Band gap of a local-pseudopotential model of the AlSb/InSb (001) monolayer superlattice

The lattice is tetragonal (P4̄m2), with a = 4.47 Å and c/a = 1.4. In conventional axes, a primitive cell has Al at (0, 0, 0), and In at (1/2, 1/2, 1/2), and Sb at (0, 1/2, 1/4) and (1/2, 0, 3/4). Reciprocal vectors G = (h, j, l) have integer entries, and a position τ has phase G·τ = 2π(hτ₁ + jτ₂ + lτ₃).

In eV, an electron has H = 7.53 |k + G|² + V, where |G|² = h² + j² + (la/c)², with no spin–orbit coupling and no cutoff on G. V(G) is the mean of w exp(−iG·τ) over the four atoms' positions τ. The model's form factors w vanish except at these G and their images under symmetry:

G | G² | w of Al | w of In | w of Sb
(0, 0, 1) | 0.510 | −3.95 | −3.54 | −5.98
(1, 0, 0) | 1 | −2.87 | −2.64 | −4.71
(1, 0, 1) | 1.510 | −2.04 | −1.9 | −3.6
(1, 1, 0) | 2 | −1.5 | −1.34 | −2.65
(0, 0, 2) | 2.041 | −1.44 | −1.3 | −2.58
(1, 1, 1) | 2.510 | −0.8 | −0.79 | −1.85
(1, 0, 2) | 3.041 | −0.16 | −0.29 | −1.13
(2, 0, 0) | 4 | 0.62 | 0.3 | −0.21
(1, 1, 2) | 4.041 | 0.64 | 0.32 | −0.19
(2, 0, 1) | 4.510 | 0.87 | 0.49 | 0.1
(0, 0, 3) | 4.592 | 0.9 | 0.52 | 0.14
(2, 1, 0) | 5 | 1.04 | 0.64 | 0.34
(2, 1, 1) | 5.510 | 1.09 | 0.68 | 0.47
(1, 0, 3) | 5.592 | 1.08 | 0.68 | 0.48
(2, 0, 2) | 6.041 | 1.01 | 0.63 | 0.5
(1, 1, 3) | 6.592 | 0.86 | 0.54 | 0.48

The lowest eight bands Eₙ(k) are filled. Bound the gap Δ = min E₉(k) − max E₈(k) over the whole zone.

Bounds on V, |k| and the bands are rounded outwards (lower ones down, upper ones up), and scaled squared distances up. Unless stated otherwise, percentages and bounds on Δ come from the printed numbers.

Each species' structure factor gives the Fourier coefficients:

G | count | Σ exp(−iG·τ), Al | Σ exp(−iG·τ), In | Σ exp(−iG·τ), Sb | V(G)
(0, 0, 1) | 2 | 1 | −1 | 0 | −0.103
(1, 0, 0) | 4 | 1 | −1 | 0 | −0.058
(1, 0, 1) | 8 | 1 | 1 | −2i | −0.985 + 1.8i
(1, 1, 0) | 4 | 1 | 1 | −2 | 0.615
(0, 0, 2) | 2 | 1 | 1 | −2 | 0.605
(1, 1, 1) | 8 | 1 | −1 | 0 | −0.003
(1, 0, 2) | 8 | 1 | −1 | 0 | 0.033
(2, 0, 0) | 4 | 1 | 1 | 2 | 0.125
(1, 1, 2) | 8 | 1 | 1 | 2 | 0.145
(2, 0, 1) | 8 | 1 | −1 | 0 | 0.095
(0, 0, 3) | 2 | 1 | −1 | 0 | 0.095
(2, 1, 0) | 8 | 1 | −1 | 0 | 0.1
(2, 1, 1) | 16 | 1 | 1 | 2i | 0.443 + 0.235i
(1, 0, 3) | 8 | 1 | 1 | 2i | 0.44 + 0.24i
(2, 0, 2) | 8 | 1 | 1 | −2 | 0.16
(1, 1, 3) | 8 | 1 | −1 | 0 | 0.08

With their counts, the sizes add up to about 38.2, and subdividing the cell proves V ≥ −15.6. Symmetry and time reversal leave 1/16 of the zone, a polyhedron with corners Γ = (0, 0, 0), Z = (0, 0, 1/2), X = (1/2, 0, 0), R = (1/2, 0, 1/2), M = (1/2, 1/2, 0) and A = (1/2, 1/2, 1/2). There |k| ≤ 0.793, so beyond a cutoff H ≥ d(G) = 7.53(|G| − 0.793)² − 15.6. Once every d exceeds 12, the Ritz matrix minus Σ V|G⟩⟨G|V/(d − 12) over omitted waves (Schur) is a lower matrix, whose levels below 12 eV are lower bounds. Where a coarse search puts the edges, the two matrices give:

waves | next G² | least d | E₈ at Γ | E₉ at Γ
59 | 5 | 0.08 | ≤ 7.02, no lower bound | ≤ 7.92, no lower bound
123 | 8 | 16 | [6.36, 6.66] | [7.26, 7.57]
253 | 12.59 | 42 | [6.598, 6.612] | [7.5180, 7.5268]
479 | 18.37 | 76 | [6.60631, 6.60647] | [7.52313, 7.52340]

With 479 waves, the main points of the zone have these levels.

k | levels for V = 0 | lower bands, roughly | E₈ | E₉
Γ | 0, 3.84 (×2), 7.53 (×4), 11.37 (×8) | −3.4, −1.9, 1.9, 4.8, 4.8, 6.6, 6.6 | [6.60, 6.61] | [7.52, 7.53]
Z | 0.96 (×2), 8.49 (×8) | −2.9, −2.7, 3.6, 3.7, 5.2, 5.2, 5.8 | [5.80, 5.81] | [8.84, 8.85]
X | 1.88 (×2), 5.72 (×4), 9.41 (×4) | −2.4, −2.4, 2.3, 2.8, 4.4, 4.4, 5.4 | [6.11, 6.12] | [9.46, 9.47]
R | 2.84 (×4), 10.37 (×8) | −2.4, −2.3, 1.8, 2.1, 5.5, 5.8, 6.0 | [6.17, 6.18] | [8.08, 8.09]
M | 3.77 (×4), 7.61 (×8) | −1.9, −1.9, 1.5, 2.1, 4.6, 4.9, 4.9 | [5.20, 5.21] | [8.46, 8.47]
A | 4.73 (×8), 12.41 (×8) | −1.9, −1.9, 1.7, 2.3, 4.0, 4.5, 4.5 | [4.48, 4.49] | [10.97, 10.98]

In between, H(k) − 7.53|k|² is affine in k. So on a tetrahedron, the top Ritz value in the centre's eight valence states is convex, and its corner values bound E₈ from above. For E₉, add to the lower matrix a large multiple of the projector on the centre's eight lowest states. That has rank eight, so the least eigenvalue μ is still at most E₉. For any point c, μ − 7.53|k − c|² is concave in k, so its least value at the corners bounds the whole cell. With rounded entries, twelve tetrahedra give E₉ ≥ 7.17:

corners (worst 6 cells) | μ there | c | 7.53 × squared distance to c | least difference
Γ, X, (1/4, 0, 1/4), (1/4, 1/4, 1/4) | 7.17, 9.19, 8.20, 8.99 | Γ | 0, 1.89, 0.72, 1.19 | 7.17
(1/4, 0, 1/4), Z, R, (1/4, 1/4, 1/4) | 8.21, 7.96, 7.46, 8.94 | (0.32, 0, 0.5) | 0.28, 0.78, 0.25, 0.75 | 7.18
Γ, Z, (1/4, 0, 1/4), (1/4, 1/4, 1/4) | 7.18, 8.43, 8.21, 9.02 | Γ | 0, 0.97, 0.72, 1.19 | 7.18
(1/4, 1/4, 1/4), Z, R, (1/4, 1/4, 1/2) | 9.06, 7.94, 7.47, 9.17 | (0.31, 0, 0.5) | 0.74, 0.73, 0.28, 0.50 | 7.19
Γ, (1/4, 0, 0), (1/4, 1/4, 0), (1/8, 1/8, 1/8) | 7.19, 8.56, 8.92, 8.81 | Γ | 0, 0.48, 0.95, 0.30 | 7.19
(1/4, 1/4, 1/4), X, M, A | 9.49, 7.83, 7.65, 8.65 | (0.5, 0.27, 0) | 0.72, 0.55, 0.40, 1.36 | 7.25

Conversely, E₈ ≥ 6.60631 at Γ and E₉ ≤ 7.52340 there too, so Δ ≤ 0.91709. The slack is the distance to that, as a share of its size. Now bisect the worst cell repeatedly, each half keeping its parent's bound if that is better. Here the corner values and distances aren't rounded.

tetrahedra | max E₈ ≤ | min E₉ ≥ | Δ ≥ | slack | time
3 + 3 | 9.38 | 5.65 | −3.73 | 507% | 1.5 s
12 + 12 | 7.72 | 7.17 | −0.55 | 160% | 9.2 s
50 + 50 | 7.01 | 7.47 | 0.46 | 50% | 38 s
200 + 200 | 6.686 | 7.523 | 0.837 | 8.7% | 150 s

So 0.837 ≤ Δ ≤ 0.91709 eV in this model. Before rounding, the cutoff's uncertainty in the two levels behind the upper bound makes up under 1% of this interval. Discarding the cells whose bounds rule them out puts the minimum within 0.0031 of Γ, up to symmetry. The direct gap at Γ is at most 7.5234 − 6.60631 = 0.91709, and so within 0.08009 of Δ.

Measured from E₈ at Γ, band 9 at three of these points depends on the six shells with the largest sums of |V(G)|² as follows.

w set to 0 at | Γ | R | M
no shell | [0.91, 0.93] | [1.47, 1.49] | [1.85, 1.87]
G² = 1.510 | [1.08, 1.09] | [0.43, 0.44] | [−2.21, −2.20]
G² = 2 | [0.73, 0.74] | [0.92, 0.93] | [1.40, 1.41]
G² = 2.041 | [0.75, 0.76] | [1.15, 1.16] | [1.46, 1.47]
G² = 5.510 | [0.00, 0.01] | [0.21, 0.22] | [1.08, 1.09]
G² = 5.592 | [0.19, 0.20] | [0.73, 0.74] | [1.20, 1.21]
G² = 6.041 | [1.13, 1.14] | [1.61, 1.62] | [1.90, 1.91]